Zero-range trimers of two identical ⁸⁷Sr fermions and one ⁶Li atom

Two identical ⁸⁷Sr fermions and one ⁶Li atom are at rest in the continuum, with orbital angular momentum L = 1. Units are such that ħ²/2m = 2/29 and 1. The ⁸⁷Sr–⁶Li pairs alone have zero-range s-wave forces, which act only while the third particle's wave number q is below Λ = 1. The scattering length is a = 3000, 1000, 100, 50 or 10. Enclose the trimers' energies E = −B.

Bounds and ranges are rounded outwards (lower ends down, upper ends up), with λ rounded up. Percentage excesses come from the printed bounds.

Counting levels. Below the dimer threshold, the number of levels under −B equals the number of eigenvalues above 1 of the Skorniakov–Ter-Martirosian kernel K(q, q′) on 0 < q < Λ (Birman–Schwinger). With k = ħ²/2m, a pair ij and its spectator l have kinetic energy κp² + νq², where κ = kᵢ + kⱼ and ν = kₗ + kᵢkⱼ/κ, and d(q) is the pair's inverse scattering amplitude. Passing a particle k from a pair κ to a pair κ′ contributes w/(π sin φ) times the Legendre function Q₁(z) = z artanh(1/z) − 1, where sin φ = k/√(κκ′) and w counts the exchanges; the signs from Fermi statistics and from odd L cancel:
⁸⁷Sr–⁶Li has κ = 31/29 and ν ≈ 0.1335, so d(q) = √(0.1249q² + (29/31)B) − 1/a;
w = 1 and sin φ ≈ 0.9355 give K ≈ 0.3403 Q₁[((31/29)q² + (31/29)q′² + B)/(2qq′)]/√(d(q) d(q′)).
These decimals are rounded, and everything is calculated from the unrounded κ, ν and sin φ.

Scale invariance. At B = 1/a = 0 and without the cut-off, K multiplies q^(is − 1/2) by 2[s cosh(φs) − cot φ sinh(φs)]/[(1 + s²) sin 2φ sinh(πs/2)]. At s = 0 and φ ≈ 1.2096 this becomes 4(1 − φ cot φ)/(π sin 2φ), which is at most λ = 1.046. It falls to 1 at s₀ ∈ [0.41202, 0.41203], so when every a is infinite there is an Efimov tower, with energy ratios tending to exp(2π/s₀) ≈ 4.2×10⁶. Since Q₁ is positive and falls as B grows, Schur's test rules out levels below −B if d(q) ≥ λq√(ν/κ) for all q < Λ. Take a = 100, where the threshold is at B ≈ 0.0001069. The worst q is Λ, so B ≤ κ(λΛ√(ν/κ) + 1/a)² − νΛ² ≤ 0.0206.

Sharper tests. A trace of K² or K⁴ below 1 also excludes levels. For two-sided bounds, K is interpolated at n Gauss points on each of about 16 panels (more at shallower depths). Analyticity bounds the error in the Hilbert–Schmidt norm by a δ ∝ 3⁻ⁿ, and no eigenvalue moves by more. For the lowest level:
test | B ≥ | B ≤ | its excess over the best lower bound | time
Schur's test | – | 0.0206 | 6206% | <0.01 s
tr K² < 1 | – | 0.00155 | 374% | 0.08 s
tr K⁴ < 1 | – | 0.000475 | 45% | 0.1 s
n = 7, δ ≈ 0.72 | – | – | skipped, as δ is large | 0.03 s
n = 10, δ ≈ 0.027 | 0.00026 | 0.00043 | 32% | 0.1 s
n = 14, δ ≈ 0.00033 | 0.0003257 | 0.0003277 | 0.31% | 0.2 s
n = 19, δ ≈ 1.4×10⁻⁶ | 0.000326676 | 0.000326686 | 0.0031% | 0.4 s
At that level K's largest eigenvalues in size are about 1.000, 0.686, 0.435, 0.273 and 0.173; all but the 1 are slack in the traces. As the depth below threshold shrinks, the three highest eigenvalues rise (uncertified; the trace runs over all, unrounded):
depth | first | second | third | tr K²
0.02 | 0.4895 | 0.1745 | 0.0670 | 0.2755
0.002 | 0.7904 | 0.4329 | 0.2301 | 0.8883
0.0002 | 1.009 | 0.6963 | 0.4442 | 1.834
2×10⁻⁵ | 1.312 | 0.9230 | 0.6520 | 3.353
2×10⁻⁶ | 1.603 | 1.035 | 0.7594 | 4.737
2×10⁻⁸ | 1.712 | 1.072 | 0.7929 | 5.292

The spectrum, with n = 19 (14 for the last column) and up to five levels. Depths are measured from the threshold.
a | threshold B | depths of the levels | any other is shallower than
3000 | 1.188×10⁻⁷ | [1.321×10⁻⁶, 1.322×10⁻⁶]; [3.755×10⁻⁸, 3.757×10⁻⁸] | 1×10⁻¹¹
1000 | 1.069×10⁻⁶ | [6.369×10⁻⁶, 6.371×10⁻⁶]; [2.107×10⁻⁷, 2.108×10⁻⁷] | 1×10⁻¹⁰
100 | 0.0001069 | [0.0002197, 0.0002198]; [5.367×10⁻⁶, 5.369×10⁻⁶] | 1×10⁻⁸
50 | 0.0004276 | [0.0006212, 0.0006214]; [8.883×10⁻⁶, 8.886×10⁻⁶] | 4×10⁻⁸
10 | 0.01069 | [0.005100, 0.005101] | 1×10⁻⁶